Seven quantum particles joined as a network of 14 bonds: bounds from springs

Seven distinguishable particles of mass 1, except that number 2 has mass 10, move in the one-dimensional continuum at zero total momentum. They are bonded along 16, 17, 23, 24, 25, 35, 36, 37, 45, 46, 47, 56, 57, 67, and H = Σpᵢ²/2mᵢ + Σ_bonds v(r), with ħ = 1. Bound the ground-state energy E for v = ln r and v = r⁴.

Bounds are rounded outwards (lower ones down, upper ones up), and the constants in their formulas in the safe direction. Percentages come from the printed numbers.

If the kinetic energy is at least Σap², with each p conjugate to its bond, then E is at least the sum of the lowest levels e(a) of ap² + v. The naive split divides each particle's 1/2m equally among its bonds. Any springs kr²/2 on the bonds give a split that wastes nothing: if their ground state has ⟨r²⟩ = (1/2)D on a bond, then a = kD²/2 and p = Σₗ⟨rₗ·r⟩pₗ/⟨r²⟩ (optimized Hall–Post). In the tables D, a and e are rounded down in turn, and sums count each bond of a row. For k = 1 the normal modes' z = ω² solve (z − 4)(z − 6)²(10z³ − 93z² + 204z − 96) = 0, and are 0.649, 2.34, 4, 6, 6, 6.31, so Σω = ΣD ≈ 11.75.
bonds | naive a | D | a
16, 17 | 1/4 + 1/10 = 7/20 | 1.03751 | 0.53821
23, 24 | 1/60 + 1/8 = 17/120 | 0.66541 | 0.22138
25 | 1/60 + 1/10 = 7/60 | 0.61953 | 0.19190
35, 45 | 1/8 + 1/10 = 9/40 | 0.86237 | 0.37184
36, 37, 46, 47 | 1/8 + 1/10 = 9/40 | 0.87870 | 0.38605
56, 57 | 1/10 + 1/10 = 1/5 | 0.83283 | 0.34680
67 | 1/10 + 1/10 = 1/5 | 0.81649 | 0.33332

For v = ln r, scaling gives e(a) ≥ −0.529838 + (ln a)/2. The best springs obey k ∝ 1/D, solved by iteration (0.06 s) and rounded.
bond | naive e | e at k = 1 | tuned k | D | a | e
16 (×2) | −1.0548 | −0.8396 | 0.46 | 1.4812 | 0.5046 | −0.8719
23 (×2) | −1.5070 | −1.2838 | 0.91 | 0.7466 | 0.2536 | −1.2159
25 | −1.6041 | −1.3553 | 1 | 0.6794 | 0.2307 | −1.2632
35 (×2) | −1.2757 | −1.0245 | 0.66 | 1.0266 | 0.3477 | −1.0581
36 (×4) | −1.2757 | −1.0058 | 0.62 | 1.0911 | 0.3690 | −1.0284
56 (×2) | −1.3346 | −1.0594 | 0.66 | 1.0246 | 0.3464 | −1.0600
67 | −1.3346 | −1.0792 | 0.65 | 1.0454 | 0.3551 | −1.0476
Summing over bonds gives E ≥ −18.3857 (naive), −14.8723 (k = 1) and −14.8362 (tuned k). Parabolas α + 8.7 kr²/2 that touch v lie above it, so envelope theory gives Σα + (1/2)Σω ≤ −19.2699 + 4.7472 × √8.7, and E ≤ −5.2676. A Gaussian with variances sD has ⟨H⟩ ≤ 1.1868/s + 7 ln s − 8.7377, so E ≤ −14.1602 at s = 0.17. Write it as exp(−ρ²/4s). Any function of this hyperradius ρ sees at most −0.79120∇² + 14 ln ρ − 20.049 in 6 dimensions, the operator that reproduces those terms, so E ≤ −14.3406.
Thus −14.8362 ≤ E ≤ −14.3406. Relative to ⟨T⟩ = 7, the three splits fall short by 58%, 7.6% and 7.1%, and the envelope misses by 130%. Tuning the springs closes 7% of the gap left at k = 1.

For v = r⁴, scaling gives e(a) ≥ 1.06036 a^(2/3). The best springs obey k ∝ D, solved by iteration (0.06 s) and rounded.
bond | naive e | e at k = 1 | tuned k | D | a | e
16 (×2) | 0.5266 | 0.70159 | 1 | 1.05313 | 0.55454 | 0.71571
23 (×2) | 0.2881 | 0.38804 | 0.72 | 0.75396 | 0.20464 | 0.36822
25 | 0.2531 | 0.35277 | 0.67 | 0.71133 | 0.16950 | 0.32476
35 (×2) | 0.3922 | 0.54830 | 0.89 | 0.93693 | 0.39063 | 0.56662
36 (×4) | 0.3922 | 0.56218 | 0.89 | 0.94191 | 0.39480 | 0.57065
56 (×2) | 0.3626 | 0.52340 | 0.85 | 0.89925 | 0.34367 | 0.52025
67 | 0.3626 | 0.50975 | 0.83 | 0.86956 | 0.31379 | 0.48964
Summing over bonds gives E ≥ 5.3235 (naive), 7.43390 (k = 1) and 7.43860 (tuned k). Parabolas α + 1.64 kr²/2 that touch v lie below it, so envelope theory gives Σα + (1/2)Σω ≥ −1.7436 + 5.4699 × √1.64, and E ≥ 5.2612. A Gaussian with variances sD has ⟨H⟩ ≤ 1.3675/s + 34.618 s², so E ≤ 7.5885 at s = 0.27. Functions of its hyperradius see at most −0.91167∇² + 0.72121 ρ⁴ in 6 dimensions, so E ≤ 7.5279.
Thus 7.43860 ≤ E ≤ 7.5279. Relative to the best upper bound, the three splits fall short by 29%, 1.2% and 1.2%, and the envelope misses by 30%. Tuning the springs closes 5% of the gap left at k = 1.